IMS localization for one electron and a row of nuclei

(a) One electron has H = −∇² − Σ2Zᵢ/rᵢ in Rydberg units, with fixed charges Z = (3, 1, 1) on a line at x = (0, 6, 15). Enclose its lowest energy E₀, without the nuclei's repulsion.
(b) As in (a), with x = (0, 10, 25).
(c) As in (a), with x = (0, 16, 40).

Bounds are rounded outwards (lower ones down, upper ones up), and each ramp's cost is rounded up. Percentage gaps come from the rounded numbers as printed.

(a) Sharing the kinetic energy in proportion to the charges gives the united atom's energy. The united atom gives E₀ ≥ −(3 + 1 + 1)² = −25. To use the distances, write H = ΣJHJ − Σ|∇J|² for cut-offs J on overlapping slabs, with ΣJ² = 1. A cosine ramp of width w costs π²/(4w²) < 5/(2w²), and a slab pays for its narrower ramp. With the kinetic energy a slab's own nucleus gives at least −Z², and each other one at least −2Z over its distance from the slab.

With the ramps on [1, 3] and [7, 12], the slabs give
  around x = 0: −9 − 2/3 − 1/6 − 5/8 = −251/24 > −10.46
  around x = 6: −1 − 6 − 2/3 − 5/8 = −199/24 > −8.30
  around x = 15: −1 − 6/7 − 2 − 1/10 = −277/70 > −3.96
and E₀ is at least the least of these.

The 1s state of charge Z has ⟨1/r⟩ = 1/R − (1/R + Z)e^(−2ZR) about a point at distance R. The 1s state at x = 0 gives E₀ ≤ −9 − 1/3 + 19e^(−36)/3 − 2/15 + 92e^(−90)/15 < −9.46.

So −10.46 ≤ E₀ ≤ −9.46, a gap of 11% of the upper bound's size.

(b) The united atom gives E₀ ≥ −(3 + 1 + 1)² = −25.

With the ramps on [1, 5] and [14, 17], the slabs give
  around x = 0: −9 − 2/5 − 1/10 − 5/32 = −309/32 > −9.66
  around x = 10: −1 − 6 − 1/4 − 5/18 = −271/36 > −7.53
  around x = 25: −1 − 3/7 − 1/2 − 5/18 = −139/63 > −2.21
and E₀ is at least the least of these.

The 1s state at x = 0 gives E₀ ≤ −9 − 1/5 + 31e^(−60)/5 − 2/25 + 152e^(−150)/25 < −9.27.

So −9.66 ≤ E₀ ≤ −9.27, a gap of 4.2% of the upper bound's size.

(c) The united atom gives E₀ ≥ −(3 + 1 + 1)² = −25.

With the ramps on [1, 7] and [18, 32], the slabs give
  around x = 0: −9 − 2/9 − 2/33 − 5/72 = −823/88 > −9.353
  around x = 16: −1 − 6 − 1/4 − 5/72 = −527/72 > −7.320
  around x = 40: −1 − 1/3 − 1 − 5/392 = −2759/1176 > −2.347
and E₀ is at least the least of these.

The 1s state at x = 0 gives E₀ ≤ −9 − 1/8 + 49e^(−96)/8 − 1/20 + 121e^(−240)/20 < −9.174.

So −9.353 ≤ E₀ ≤ −9.174, a gap of 2.0% of the upper bound's size.